LiHe₄¹⁰⁺ as a centred tetrahedron: a lower bound from the local energy of a combination of Slater functions

An electron moves around these fixed nuclei, with positions (x, y, z) in bohr:
  1: charge 3 at (0, 0, 0)
  2: charge 2 at (1.14, 0, 0.81)
  3: charge 2 at (0, 1.14, −0.81)
  4: charge 2 at (0, −1.14, −0.81)
  5: charge 2 at (−1.14, 0, 0.81)
E is the ground-state energy. In atomic units, without the constant repulsion between the nuclei, H = −∇²/2 + V, where V is the sum over the nuclei of −(charge)/(distance from the nucleus). Write Δ for ∇².
A variational calculation with many Gaussians gives E ≈ −10.23 (computed). The task is to prove a lower bound without a basis set.

Terms that are alike share a coefficient, and are written as sums:
  Σ is over all the nuclei
  Σ_A is over nucleus 1
  Σ_B is over nuclei 2, 3, 4 and 5
  Σ_K is over the pairs (1, 2), (1, 3), (1, 4) and (1, 5), 1.4 apart
Inside a sum, a is the electron's distance from the first nucleus and b from the second. So |∇a| = 1 and Δa = 2/a, and c = ∇a·∇b is the cosine of the angle between the directions to the two nuclei. Also r² = x² + y² + z².

For a positive function P, which may have cusps but no kink across a surface, the local energy of φ = P is
  W = Hφ/φ = V − ΔP/(2P).
For any state ψ, integration by parts gives ⟨ψ|H − W|ψ⟩ = ∫|∇ψ − ψ∇φ/φ|²/2 ≥ 0, so E ≥ inf W (Barta's inequality). If P is a linear combination of fixed functions, W ≥ a given bound is one linear constraint on the coefficients for each point, so the best bound comes from linear programs, and needs no integrals. Only a few constraints are active. Adding a multiple of f to P changes W at the rate ((V − W)f − Δf/2)/P. The sum of these rates, weighted by the active constraints' Lagrange multipliers, is the rate at which the best bound starts to change, so it gives the coefficient's sign. The exception is an f that outgrows P far away, as a negative coefficient would then make P negative. Limits are for ε → 0⁺. Where W diverges, the constraint is that its leading coefficient is not negative, and the rates are those of that coefficient. The rates use the printed coefficients. Multipliers and optimized values are only computed. The multipliers add up to 1, apart from those where W diverges, and negligible ones are left out. “Proved” means that P > 0 and W ≥ the bound were verified for all configurations by interval arithmetic on boxes, with 1/r as a coordinate far away, and with each pole bounded through its coefficient. Proved bounds are rounded down, and the gaps and their percentages come from the bounds and E as printed.

Far away, W tends to −k²/2 if P falls off as exp(−kr), so the bound can only approach E if k ≤ √(−2E) ≈ 4.52. Start with equal orbitals on all the nuclei, P = Σ(exp(−3.8a)). At a nucleus, W has a pole with coefficient 3.8/P minus the charge. For one nucleus of each kind:
  nucleus 1: P ≈ 1.020, coefficient 0.725
  nucleus 2: P ≈ 1.005, coefficient 1.781
No pole is negative, and E ≥ −12.6 is proved, which leaves a gap of 2.4 to the computed E. W is lowest at (0.51, 0, 0.36), 0.62 from nucleus 1, which is constraint (1).

Each new term comes from a scan of simple ones, with exponents and constants sized from the variational calculation. Every candidate in turn is added, with all the coefficients roughly optimized, and is set aside if that fails or makes them very large. One of the rest is picked by how close its bound comes to the computed E, with a penalty for a long formula. The other candidates shown are sampled afterwards, favouring those that gain, but leaving out any that beat it or nearly tie. Pairs of the candidates shown are tried too, though some may be skipped. A pair is kept only if it looks clearly better than those tried that include the term picked and have no tiny coefficient. The search also tries dropping a term that it added earlier. These tries are reported only when they are adopted.

Round 1. About 45 candidates are tried for a term βf, including these:
  f = Σ_K(exp(−3.04a − 0.76b)), Δf = Σ_K((−6.08/a − 1.52/b + 0.5776(17 + 8c)) exp(−3.04a − 0.76b)).
  f = Σ_A(a³ exp(−3.8a)), Δf = Σ_A((12a − 30.4a² + 14.44a³) exp(−3.8a)). It outgrows P far away, so β ≥ 0.
  f = Σ_A(a² exp(−6a)), Δf = Σ_A((6 − 36a + 36a²) exp(−6a)).
  f = Σ_K(exp(−3.8a − 1.9b)), Δf = Σ_K((−7.6/a − 3.8/b + 3.61(5 + 4c)) exp(−3.8a − 1.9b)).
  f = Σ_K(exp(−3.8a)/(1 + b)), Δf = Σ_K((−7.6/(a(1 + b)) + 14.44/(1 + b) − 2/(b(1 + b)²) + 7.6c/(1 + b)² + 2/(1 + b)³) exp(−3.8a)).
  f = Σ_A(exp(−3.8a)), Δf = Σ_A((14.44 − 7.6/a) exp(−3.8a)).
  f = Σ_K(ab exp(−1.9a − 1.9b)), Δf = Σ_K((2a/b + 2b/a − 3.8a(2 + c) − 3.8b(2 + c) + 2c + 7.22ab(1 + c)) exp(−1.9a − 1.9b)). It outgrows P far away, so β ≥ 0.
With all the coefficients optimized again:
  f | rate at (1) | best β | bound
  Σ_K(exp(−3.04a − 0.76b)) | 3.2 | 7.0 | −10.82
  Σ_A(a³ exp(−3.8a)) | 0.51 | 0.91 | −12.31
  Σ_A(a² exp(−6a)) | 0.29 | 4.6 | −11.91
  Σ_K(exp(−3.8a − 1.9b)) | 0.85 | 0.29 | −12.33
  Σ_K(exp(−3.8a)/(1 + b)) | 0.88 | 2.3 | −12.18
  Σ_A(exp(−3.8a)) | 0.33 | 2.0 | −12.39
  Σ_K(ab exp(−1.9a − 1.9b)) | 1.9 | 0.82 | −11.67
Keep Σ_K(exp(−3.04a − 0.76b)), so that P = Σ(exp(−3.8a)) + β Σ_K(exp(−3.04a − 0.76b)).
With β = 7, E ≥ −10.82 is proved, which leaves a gap of 0.59.
At the optimum, the active constraint is:
  (1) (0, 0.56, −0.82), 0.58 from nucleus 3: multiplier 1

Round 2. About 45 candidates are tried for a term γf, including these:
  f = Σ_K(ab exp(−3a − 3b)), Δf = Σ_K((2a/b + 2b/a − 6a(2 + c) − 6b(2 + c) + 2c + 18ab(1 + c)) exp(−3a − 3b)).
  f = Σ_K(b exp(−3.8a)), Δf = Σ_K((2/b − 7.6b/a + 14.44b − 7.6c) exp(−3.8a)). It outgrows P far away, so γ ≥ 0.
  f = Σ_A(a³ exp(−3.8a)). It outgrows P far away, so γ ≥ 0.
  f = Σ_K((a + b) exp(−1.9a − 1.9b)), Δf = Σ_K((2/a − 3.8(a + b)/a + 2/b − 3.8(a + b)/b − 7.6(1 + c) + 7.22(1 + c)(a + b)) exp(−1.9a − 1.9b)). It outgrows P far away, so γ ≥ 0.
  f = Σ_K(a² exp(−3.8b)), Δf = Σ_K((6 − 7.6a²/b + 14.44a² − 15.2ac) exp(−3.8b)). It outgrows P far away, so γ ≥ 0.
  f = Σ_A(a² exp(−3.8a)), Δf = Σ_A((6 − 22.8a + 14.44a²) exp(−3.8a)). It outgrows P far away, so γ ≥ 0.
With all the coefficients optimized again:
  f | rate at (1) | best γ | bound
  Σ_K(ab exp(−3a − 3b)) | 0.047 | 17 | −10.54
  Σ_K(b exp(−3.8a)) | −0.42 | no gain (meaning under about 1% of what is left to gain)
  Σ_A(a³ exp(−3.8a)) | 0.12 | 4.6 | −10.53
  Σ_K((a + b) exp(−1.9a − 1.9b)) | 0.54 | 1.8 | −10.35
  Σ_K(a² exp(−3.8b)) | −1.2 | no gain
  Σ_A(a² exp(−3.8a)) | 0.094 | 3.3 | −10.53
Keep Σ_K((a + b) exp(−1.9a − 1.9b)), so that P = Σ(exp(−3.8a)) + β Σ_K(exp(−3.04a − 0.76b)) + γ Σ_K((a + b) exp(−1.9a − 1.9b)).
With γ = 1.85 and β = 10.71, E ≥ −10.355 is proved, which leaves a gap of 0.13.
At the optimum, the active constraints are:
  (1) (0, 0.44, 0.31), 0.54 from nucleus 1: multiplier 0.92
  (2) (0.78, 0, 0.56), 0.44 from nucleus 2: multiplier 0.08
  (3) (ε, 0, 0), on nucleus 1: the coefficient of 1/ε in W, multiplier 1.3

Round 3. About 45 candidates are tried for a term δf, including these:
  f = Σ_A(exp(−10a)), Δf = Σ_A((100 − 20/a) exp(−10a)).
  f = Σ_B(a² exp(−10a)), Δf = Σ_B((6 − 60a + 100a²) exp(−10a)).
  f = Σ_B(a² exp(−6a)), Δf = Σ_B((6 − 36a + 36a²) exp(−6a)).
With all the coefficients optimized again:
  f | rates at (1), (2), (3) | weighted sum | best δ | bound
  Σ_A(exp(−10a)) | −0.045, −0.0021, 0.42 | 0.50 | 0.060 | −10.339
  Σ_B(a² exp(−10a)) | −0.000088, 0.0045, −0.0000012 | 0.00028 | no gain
  Σ_B(a² exp(−6a)) | −0.0041, 0.076, −0.00032 | 0.0019 | no gain
Keep Σ_A(exp(−10a)), so that P = Σ(exp(−3.8a)) + β Σ_K(exp(−3.04a − 0.76b)) + γ Σ_K((a + b) exp(−1.9a − 1.9b)) + δ Σ_A(exp(−10a)).
With δ = 0.06, γ = 2.5 and β = 13.1, E ≥ −10.34 is proved, which leaves a gap of 0.11.

So far, P = Σ(exp(−3.8a)) + 13.1 Σ_K(exp(−3.04a − 0.76b)) + 2.5 Σ_K((a + b) exp(−1.9a − 1.9b)) + 0.06 Σ_A(exp(−10a))
gives E ≥ −10.34. The gap is 1.1% of the binding energy, −E.

The search went further, and tried other values of k. Those steps are left out, as each gained little or was not proved, but they did lead to a better bound. The best one proved is E ≥ −10.329, which leaves a gap of 0.099, and comes from
  P = Σ(exp(−3.8a)) + 15.8 Σ_K(exp(−3.04a − 0.76b)) + 2.8 Σ_K((a + b) exp(−1.9a − 1.9b)) + 0.07 Σ_A(exp(−10a)) − 0.3 Σ_K(a exp(−3.8b)).